Sturmian bounds for HeH₅⁶⁺ as a piece of the face-centred cubic lattice

Nuclei 1–6, of charges 1, 1, 2, 1, 1, 1, are fixed at (0,0,2), (0,1,1), (1,1,0), (1,1,2), (2,1,1) and (2,2,2), in units of 1/√2. An electron in ℝ³, at distances r₁, …, r₆ from them, has H = −½Δ − 1/r₁ − 1/r₂ − 2/r₃ − 1/r₄ − 1/r₅ − 1/r₆ in atomic units. We enclose its ground energy E.

Bounds are rounded outwards (lower ones down, upper ones up), and the ratios Mv/v up for E's lower bound and down for its upper one. Gaps and percentages of −E come from the printed bounds.

The point group C₂ makes the sites within {1,6} and {2,5} equivalent. The table gives the distances Rᵢⱼ, the potential of the other charges Zⱼ, and ⟨H⟩ (rounded up) in each nucleus's own 1s orbital. Distances, overlaps and matrices are shown rounded, but used unrounded.
site | to 1 | to 2 | to 3 | to 4 | to 5 | to 6 | Σ Zⱼ/Rᵢⱼ | 1s energy
1 | 0 | 1 | 1.73 | 1 | 1.73 | 2 | 4.23 | −4.01
2 | 1 | 0 | 1 | 1 | 1.41 | 1.73 | 5.28 | −4.55
3 | 1.73 | 1 | 0 | 1.41 | 1 | 1.73 | 3.86 | −5.73
4 | 1 | 1 | 1.41 | 0 | 1 | 1 | 5.41 | −4.62
Site 3 gives E ≤ −5.73, and merging all 7 units of charge gives E ≥ −24.5.

In the inner product of −½Δ + k²/2, k/rᵢ = Σₙ Pᵢₙ/n, where Pᵢₙ projects on the n² Sturmians of shell n about site i (hydrogen orbitals, all with exponent k). So H ≥ −k²/2 exactly when K = Σ ZᵢPᵢₙ/n is at most k (Birman–Schwinger). Past shell N, replacing 1/n by 1/(N+1) raises K and gives a lower bound on E, while replacing it by 0 gives an upper bound. As Σₙ Pᵢₙ = 1, either leaves a finite matrix.

For N = 1, K ≤ 3.5 + ½Σ ZᵢPᵢ₁, and that sum's nonzero eigenvalues are those of Mᵢⱼ = S(Rᵢⱼ)Zⱼ, with the overlap S(R) = (1+kR)e^(−kR). For a positive v, the top one lies between the least and greatest (Mv)ᵢ/vᵢ (Collatz–Wielandt). At k = 4.6, S(1) = 0.056, S(1.41) = 0.011, S(1.73) = 0.0031 and S(2) = 0.0010. Here are M, with its columns summed over equivalent sites, and a v:
M | 1,6 | 2,5 | 3 | 4 | v | Mv/v
1 | 1.001 | 0.059 | 0.006 | 0.056 | 1 | 1.123
2 | 0.059 | 1.011 | 0.113 | 0.056 | 1 | 1.240
3 | 0.006 | 0.113 | 2 | 0.011 | 1 | 2.131
4 | 0.113 | 0.113 | 0.022 | 1 | 1 | 1.248
So K ≤ 3.5 + 2.131/2 ≤ 4.6, and E ≥ −10.58.
For the upper bound, K ≥ Σ ZᵢPᵢ₁. At k = 2.45, S(1) = 0.298, S(1.41) = 0.140, S(1.73) = 0.075 and S(2) = 0.044. Here are M, with its columns summed over equivalent sites, and a v:
M | 1,6 | 2,5 | 3 | 4 | v | Mv/v
1 | 1.044 | 0.373 | 0.151 | 0.298 | 3 | 2.464
2 | 0.373 | 1.140 | 0.595 | 0.298 | 5 | 2.554
3 | 0.151 | 0.595 | 2 | 0.140 | 8 | 2.498
4 | 0.595 | 0.595 | 0.279 | 1 | 4 | 2.749
So K reaches 2.464 ≥ 2.45, and E ≤ −3.00125.

More shells, with k tuned, give these bounds in interval arithmetic. Only functions invariant under C₂ are needed, as the ground state is positive.
N | functions | tail 7/(N+1) | lower | upper | gap/(−E) | time
1 | 4 | 7/2 | −10.2 | −3.1 | 112% | 30 ms
2 | 16 | 7/3 | −7.16 | −4.72 | 39% | 10 ms
3 | 44 | 7/4 | −6.54 | −5.80 | 12% | 20 ms
4 | 92 | 7/5 | −6.42 | −6.17 | 4.0% | 30 ms
6 | 276 | 1 | −6.359 | −6.291 | 1.1% | 80 ms
8 | 616 | 7/9 | −6.345 | −6.314 | 0.49% | 0.4 s
12 | 1956 | 7/13 | −6.338 | −6.326 | 0.19% | 6.0 s
From N = 8 to 12 the gap falls like N^−2.3. The upper bound passes site 3's −5.73 by N = 3. An uncertified Ritz calculation in 303 Gaussians gives −6.333.

A cut only misprices the weight beyond it. Here, uncertified, are the N = 12 trial state's weights ⟨Pᵢₙ⟩ in percent, the Gaussians' ⟨1/rᵢ⟩ = −∂E/∂Zᵢ, and the same derivative of the N = 2 lower bound.
site | n=1 | 2 | 3 | 4 | 5 | n>5 | ⟨1/rᵢ⟩ | at N=2
1 | 3.9 | 16.6 | 33.1 | 28.1 | 9.6 | 8.7 | 0.768 | 1.11
2 | 20.1 | 39.7 | 29.4 | 6.3 | 1.8 | 2.7 | 1.20 | 1.35
3 | 45.9 | 31.3 | 17.2 | 4.3 | 0.6 | 0.7 | 1.60 | 2.99
4 | 17.5 | 33.8 | 29.6 | 11.0 | 3.1 | 5.0 | 1.11 | 1.21
So ⟨−½Δ⟩ ≈ −6.333 + 2×0.768 + 2×1.20 + 2×1.60 + 1.11 ≈ 1.9. Cutting only some sites from 8 shells to 2 drops the lower bound from −6.345 to −6.685 for {1,6} (5.4% of −E), −6.430 for {2,5} (1.3%), −6.416 for {4} (1.1%) and −6.378 for {3} (0.52%).

Changing the charge of {3}, at N = 8:
charge | E
0.5 | [−4.6306, −4.6230]
1 | [−5.0988, −5.0903]
1.5 | [−5.646, −5.633]
2 | [−6.345, −6.314]
2.5 | [−7.306, −7.221]
3 | [−8.60, −8.41]
E is concave in it, with slope −⟨1/r₃⟩. So the chords from 2 to 1.5 and 2.5 prove 1.3 ≤ ⟨1/r₃⟩ ≤ 1.99.